An off-centre donor in a parabolic well and a parallel magnetic field

The confinement has ω_x = 0.5, and B = 0.25 lies along z. In effective atomic units and without spin, H = ½(p + A)² + 0.125(x − 0.5)² − 1/r, with A = (0, 0.25x, 0). Enclose E, the second level with even parity under z → −z, in the 3D continuum.

Bounds, including intermediate ones, are rounded outwards (lower ones down, upper ones up), and each ε up to which W ≥ 0 is proved is rounded down. Gaps and percentages come from the printed numbers.

Expanded, H = H₀ − 1/r with H₀ = ½p² + (5/32)x² − 0.125x + 0.25x p_y + 0.03125. Its normal modes have Ω⁴ − 0.3125Ω² = 0, or Ω = 0 and 0.5590, and motion along z is free. So its spectrum in the sector starts at E₀ ≈ 0.2795.

Giving 0.3p² to the attraction puts its level n = 2 at −0.125/0.6. Then H₀ − 0.3p² has Ω⁴ − 0.125Ω² = 0, or Ω = 0 and 0.3536; and a classical minimum of −0.01875, so it's at least 0.1580. Together, E ≥ −0.0504.

To prove E ≥ ε, show that H − ε has at most one negative eigenvalue. For a share t of the kinetic energy, write H − ε = [t(p² + λ²)/2 − 1/r] + W. The bracket is diagonal in the Sturmians, which are Coulomb functions with the common exponent λ and ⟨1/r⟩ = 1. Its entries are tλn − 1, with n = radial nodes + ℓ + 1, so only the first few are negative. If W ≥ 0, then W ≥ WP(PWP)⁻¹PW for any projector P (Aronszajn), and with P on a few Sturmians that leaves a finite matrix.

Now P takes all Sturmians with n ≤ N. The upper bound is Rayleigh–Ritz's in the same shells, with its own λ, and both are checked in interval arithmetic.
N | functions | λ | t | lower | upper | gap/binding | seconds, given λ
2 | 4 | 1.2 | 0.34 | −0.023 | 0.24 | 1.3 | 0.02
3 | 10 | 1 | 0.39 | 0.008 | 0.18 | 0.83 | 0.02
5 | 35 | 1 | 0.35 | 0.044 | 0.100 | 0.27 | 0.03
7 | 84 | 1.2 | 0.25 | 0.059 | 0.0811 | 0.11 | 0.08
10 | 220 | 1.5 | 0.16 | 0.0682 | 0.0742 | 0.029 | 0.3
14 | 560 | 2 | 0.096 | 0.07229 | 0.07320 | 0.0044 | 2
With E₀ ≈ 0.279508, the binding energy obeys 0.20630 ≤ E₀ − E ≤ 0.20722, and relative gaps use its lower end. The earlier lower bound falls short of the best upper one by 60% (shared kinetic energy).

Keeping only the lowest angular momenta, at N = 10 and the same λ, with t searched afresh:
max ℓ | its weight in ψ at N = 14 (uncertified) | lower | upper
0 | 0.0085 | −0.17 | 0.58
1 | 0.8078 | −0.03 | 0.19
2 | 0.0630 | −0.004 | 0.152
3 | 0.0863 | 0.035 | 0.104
4 | 0.0113 | 0.041 | 0.096

At N = 10 and λ = 1.5, a small t leaves more Sturmians with tλn < 1, and a large t makes W ≥ 0 fail sooner:
t | 1/(tλ) | W ≥ 0 is proved up to ε = | lower
0.02 | 33.3 | 0.2540 | none found
0.04 | 16.7 | 0.2285 | none found
0.09 | 7.41 | 0.1645 | 0.045
0.16 | 4.17 | 0.0746 | 0.0682
0.32 | 2.08 | −0.1337 | −0.134

The best Ritz function's moments (uncertified) are ⟨1/r⟩ ≈ 0.366, ⟨x²⟩ ≈ 1.21, ⟨y²⟩ ≈ 9.02, ⟨z²⟩ ≈ 3.62, ⟨x⟩ ≈ 0.457 and ⟨L_z⟩ ≈ −0.232.

Other levels, bounded the same way:
sector | level | lower | upper | level − E ≥ | ≤
odd in z | 1 | 0.0912 | 0.0935 | 0.0180 | 0.0213
even in z | 1 | −0.38034 | −0.38033 | −0.45354 | −0.45262

Varying B:
B | E₀ | binding at least | at most
0.0875 | 0.2538 | 0.1830 | 0.1850
0.175 | 0.2649 | 0.1933 | 0.1957
0.25 | 0.2795 | 0.20630 | 0.20722
0.35 | 0.3052 | 0.2262 | 0.2288